Free energy of the two-species Widom–Rowlinson gas on the medial trellis lattice

The infinite medial trellis lattice has sites A to E in each cell (x,y). The bonds are A–B, A–B(1,0), A–D(1,−1), A–E(0,−1), B–C, B–C(−1,0), C–D, C–E, D–E, D–E(−1,0) and their translates, where a bare letter means cell 0. Each site is empty (0, with n = 0) or holds a particle a or b (n = 1). cᵢⱼ is 1 for two particles of different species and otherwise 0. The Boltzmann weight has a factor (1 − cᵢⱼ) for each bond and (1/2)^nᵢ for each site. Z sums these weights on a box of N sites with free boundaries. Bound p = lim (ln Z)/N, which is −βf per site.

Bounds are rounded outwards (lower ones down, upper ones up). Gaps and percentages come from the printed numbers.

Give the states 0, a, b independent probabilities (2/3, 1/3, 0) on every site, which breaks no exclusion. By Gibbs–Bogoliubov, p is at least any state's entropy plus its mean log weight, here 0.6365 + (1/3) ln(1/2), so p ≥ 0.4054.

Order the sites by y, then x, then letter, and write the weight as a product of one factor W per site, which depends on that site and on a few earlier ones, its shield. Summing over the last site turns its W into a number R(shield), and so on backwards, so each site multiplies Z by between min R and max R. Moving a positive factor from some sites in one W to their translates in another leaves p unchanged, and can make R more even. Each site is numbered 0, and its shield 1, 2, … is the first k of its list, but always includes those before the semicolon, with which it interacts.
A: D(1,−1), E(0,−1); A(−1,0), C(−1,0), D(2,−1), E(1,−1), E(−1,0)
B: A, C(−1,0), A(−1,0); E(−1,0), D(2,−1), E(1,−1), D(3,−1)
C: B; E(−1,0), A, D(2,−1), E(1,−1), D(3,−1), E(2,−1)
D: C, E(−1,0); D(−1,0), E(−2,0), A, D(2,−1), E(1,−1)
E: D, C; A, E(−1,0), D(2,−1), E(1,−1), D(3,−1)
Shield states are listed up to permuting the species. States that break an exclusion within the shield cannot occur, and are left out.

With nothing moved, only the sites that interact with site 0 matter.
A: With the exclusion already obeyed on 1–2, W = (1 − c₀₁)(1 − c₀₂) · (1/2)^n₀, so R(00) = 1 + 2×1/2 = 2, R(0a) = R(a0) = R(aa) = 1 + 1/2 = 3/2.
B: W = (1 − c₀₁)(1 − c₀₂)(1 − c₀₃) · (1/2)^n₀, so R(000) = 1 + 2×1/2 = 2, R(0ab) = R(a0b) = R(aab) = R(ab0) = R(aba) = R(abb) = 1, and otherwise R = 3/2.
C: W = (1 − c₀₁) · (1/2)^n₀, so R(0) = 1 + 2×1/2 = 2, R(a) = 1 + 1/2 = 3/2.
D: W = (1 − c₀₁)(1 − c₀₂) · (1/2)^n₀, so R(00) = 1 + 2×1/2 = 2, R(0a) = R(a0) = R(aa) = 1 + 1/2 = 3/2, R(ab) = 1.
E: With the exclusion already obeyed on 1–2, W = (1 − c₀₁)(1 − c₀₂) · (1/2)^n₀, so R(00) = 1 + 2×1/2 = 2, R(0a) = R(a0) = R(aa) = 1 + 1/2 = 3/2.
Hence 3/2 × 1 × 3/2 × 1 × 3/2 ≤ e^(5p) ≤ 2 × 2 × 2 × 2 × 2, and 0.243 ≤ p ≤ 0.694.

At k = 1, move factors from 1 of A to 0 of D; 2 of A to 0 of E; 1 of B to 0 of A; 3 of B to 0 of A; 1 of C to 0 of B; 2 of D to 0 of E; 1 of E to 0 of D and 1,2 of A to 0,2 of D.
A: With the exclusion already obeyed on 1–2, W = (1 − c₀₁)(1 − c₀₂) · (1/2)^n₀ · (5/4)^(n₁ − n₁n₂ + n₂) · (7/8)^(2n₀), so R(00) = 1 + 2×49/128 = 113/64, R(0a) = R(a0) = R(aa) = 5/4 + 245/512 = 885/512.
B: W = (1 − c₀₁)(1 − c₀₂)(1 − c₀₃) · (1/2)^n₀ · (8/7)^(n₁ + n₃) · (3/4)^n₀, so R(000) = 1 + 2×3/8 = 7/4, R(0a0) = 1 + 3/8 = 11/8, R(0ab) = R(ab0) = 8/7, R(a0a) = R(aaa) = 64/49 + 24/49 = 88/49, R(a0b) = R(aab) = R(aba) = R(abb) = 64/49, and otherwise R = 11/7.
C: W = (1 − c₀₁) · (1/2)^n₀ · (4/3)^n₁, and R = 1 + 2×1/2 = 2 always.
D: W = (1 − c₀₁)(1 − c₀₂) · (1/2)^n₀ · (4/5)^(2n₀ − n₀n₂) · (4/3)^n₂, so R(00) = 1 + 2×8/25 = 41/25, R(0a) = R(aa) = 4/3 + 8/15 = 28/15, R(a0) = 1 + 8/25 = 33/25, R(ab) = 4/3.
E: With the exclusion already obeyed on 1–2, W = (1 − c₀₁)(1 − c₀₂) · (1/2)^n₀ · (4/5)^(n₀ − n₁) · (3/4)^n₀, so R(00) = 1 + 2×3/10 = 8/5, R(0a) = 1 + 3/10 = 13/10, R(a0) = R(aa) = 5/4 + 3/8 = 13/8.
Hence 885/512 × 8/7 × 2 × 33/25 × 13/10 ≤ e^(5p) ≤ 113/64 × 88/49 × 2 × 28/15 × 13/8, and 0.382 ≤ p ≤ 0.592.

Next, arbitrary moved factors are optimized for each side separately, the lower one by a local search. The upper bound is then the Markov entropy decomposition, which replaces the entropy per site by that of a site given its shield. Gaps are relative to Δ ≈ 0.511, the midpoint of the best bounds.
k | shield states | p ≥ | p ≤ | gap/Δ | time
1 | 29 | 0.486 | 0.552 | 13% | 0.2 s
2 | 32 | 0.494 | 0.541 | 9.2% | 0.2 s
3 | 58 | 0.499 | 0.527 | 5.5% | 0.3 s
4 | 148 | 0.504 | 0.516 | 2.3% | 0.4 s
5 | 418 | 0.5072 | 0.5138 | 1.3% | 0.9 s
6 | 1,036 | 0.5092 | 0.5126 | 0.67% | 4 s
7 | 2,596 | 0.5103 | 0.5115 | 0.23% | 39 s

The Bethe approximation, 0.5070, lies 0.65% of Δ below the best lower bound. At k = 5, the upper bound is 0.694 with nothing moved, 0.5771 with one-site factors, 0.5164 with pairs, 0.5139 with triples and 0.5138 with four-site factors, as with all factors.

The local distribution that attains the k = 7 upper bound has, uncertified, ⟨nᵢ⟩ = 0.323, against 0.333 in the product state. With the weight (1/2)^(nᵢ) changed to w^(nᵢ), the bounds on p are these.
w | product state ≥ | k = 5 ≥ | k = 5 ≤
1/5 | 0.134 | 0.27279 | 0.27373
1/3 | 0.287 | 0.3906 | 0.3935
2/5 | 0.336 | 0.4404 | 0.4446
1/2 | 0.405 | 0.5072 | 0.5138
3/5 | 0.470 | 0.5667 | 0.5761
2/3 | 0.510 | 0.603 | 0.615
4/5 | 0.587 | 0.669 | 0.686